A two-dimensional donor at the focus of a hard ellipse

Let r₁ and r₂ be the distances from z = −3 and z = 3 on the axis. An electron is kept to r₁ + r₂ < 9, with ψ = 0 on the boundary and H = −½∇² − 1/r₂, in effective atomic units. Enclose E, the lowest level that is odd in y, in the continuum (y, z) plane.

Bounds are rounded outwards (lower ones down, upper ones up), as are the least and greatest ratios before they are added. Gaps come from the printed numbers.

Removing the wall gives E ≥ −2/9. The disc of radius 1.5 about the nucleus fits inside, so a local-energy bound in it gives E ≤ 1.848. The disc of radius 7.5 contains the cavity, so a local-energy bound in it gives E ≥ −0.2175.

With ξ, η = (r₁ ± r₂)/6 and ψ = y f(ξ)g(η), 2r₁r₂(H − ε)ψ/ψ = α(ξ) + β(η), where
  αf = (1 − ξ²)f″ − 3ξf′ − (18εξ² + 6ξ)f,
  βg = (η² − 1)g″ + 3ηg′ + (18εη² − 6η)g.
For positive f and g that vanish at the wall, min α + min β ≥ 0 proves E ≥ ε, and max α + max β ≤ 0 proves E ≤ ε, since (H − ε)ψ/ψ then has one sign (Barta). Put ξ = 1 + ½t in f and η = 1 − 2t in g, with derivatives in t from now on. When a quotient's numerator and denominator are expanded in t^j(1 − t)^(n − j), it is a weighted mean of the ratios of their coefficients.

At ε = 0.15:
  αf = −(4t + t²)f″ − (6 + 3t)f′ − (8.7 + 5.7t + 0.675t²)f, and a finite α needs f″(1) = −(9/5)f′(1),
  f = (1 − t)(43 − 28t + 5t²) = 43 − 71t + 33t² − 5t³,
  α = (51.9 − 22.5t + 12.075t² − 9.6t³ − 3.375t⁴)/(43 − 28t + 5t²),
  with ratios 51.9/43 ≈ 1.207, 185.1/144 ≈ 1.285, 255.975/179 ≈ 1.430, 154.65/98 ≈ 1.578, 28.5/20 ≈ 1.425.
  βg = −(t − t²)g″ − (1.5 − 3t)g′ − (3.3 − 1.2t − 10.8t²)g,
  g = 21 − 30t − t² + 19t³ − 9t⁴ + t⁵,
  β = (−24.3 + 39.2t − 13.4t² + 59.1t³ − 201.8t⁴ + 226.1t⁵ − 96t⁶ + 10.8t⁷)/(21 − 30t − t² + 19t³ − 9t⁴ + t⁵),
  with ratios −24.3/21 ≈ −1.157, −130.9/117 ≈ −1.119, −288.5/260 ≈ −1.110, −270.4/299 ≈ −0.904, −165.9/192 ≈ −0.864, −81/69 ≈ −1.174, −14.7/13 ≈ −1.131, −0.3/1 ≈ −0.300.
Since 1.20 − 1.18 > 0, E ≥ 0.15.

At ε = 0.18:
  αf = −(4t + t²)f″ − (6 + 3t)f′ − (9.24 + 6.24t + 0.81t²)f,
  f = (1 − t)(43 − 28t + 5t²) = 43 − 71t + 33t² − 5t³,
  α = (28.68 − 30.6t + 18.69t² − 8.52t³ − 4.05t⁴)/(43 − 28t + 5t²),
  with ratios 28.68/43 ≈ 0.667, 84.12/144 ≈ 0.584, 98.97/179 ≈ 0.553, 51.78/98 ≈ 0.528, 4.2/20 ≈ 0.210.
  βg = −(t − t²)g″ − (1.5 − 3t)g′ − (2.76 + 0.96t − 12.96t²)g,
  g = 22 − 28t − 9t² + 26t³ − 11t⁴ + t⁵,
  β = (−18.72 + 17.16t − 8.16t² + 162t³ − 402.74t⁴ + 379.76t⁵ − 143.52t⁶ + 12.96t⁷)/(22 − 28t − 9t² + 26t³ − 11t⁴ + t⁵),
  with ratios −18.72/22 ≈ −0.851, −113.88/126 ≈ −0.904, −298.32/285 ≈ −1.047, −276.6/331 ≈ −0.836, −148.34/213 ≈ −0.696, −73.78/76 ≈ −0.971, −13.1/14 ≈ −0.936, −1.26/1 ≈ −1.260.
Since 0.67 − 0.69 < 0, E ≤ 0.18.

Polynomials fitted to flatten α and β do better, and are checked exactly. Numerical solutions guide the fits and each ε. The ranges are taken at ε ≈ E, and gaps are relative to the rise 0.385 above the free level. Degree 2 gave no enclosure.
degree | range of α | range of β | lower | upper | relative gap | seconds
3 | 0.12 | 0.55 | 0.146 | 0.191 | 0.12 | 0.1
4 | 0.031 | 0.054 | 0.1603 | 0.1654 | 0.013 | 0.1
6 | 2.2e-5 | 0.0015 | 0.162592 | 0.162686 | 2.4e-4 | 0.1
8 | 4.2e-9 | 2.1e-5 | 0.1626384 | 0.1626398 | 3.6e-6 | 0.1
11 | 3.2e-13 | 1.6e-9 | 0.162639094140 | 0.162639094237 | 2.5e-10 | 0.2
α and β approach the separation constants 1.009 and −1.009 (uncertified).

Varying the wall's ξ:
wall's ξ | lower | upper
1.35 | 0.45277 | 0.45278
1.5 | 0.16263 | 0.16264
1.7 | −0.02509 | −0.02508
1.9 | −0.11585 | −0.11584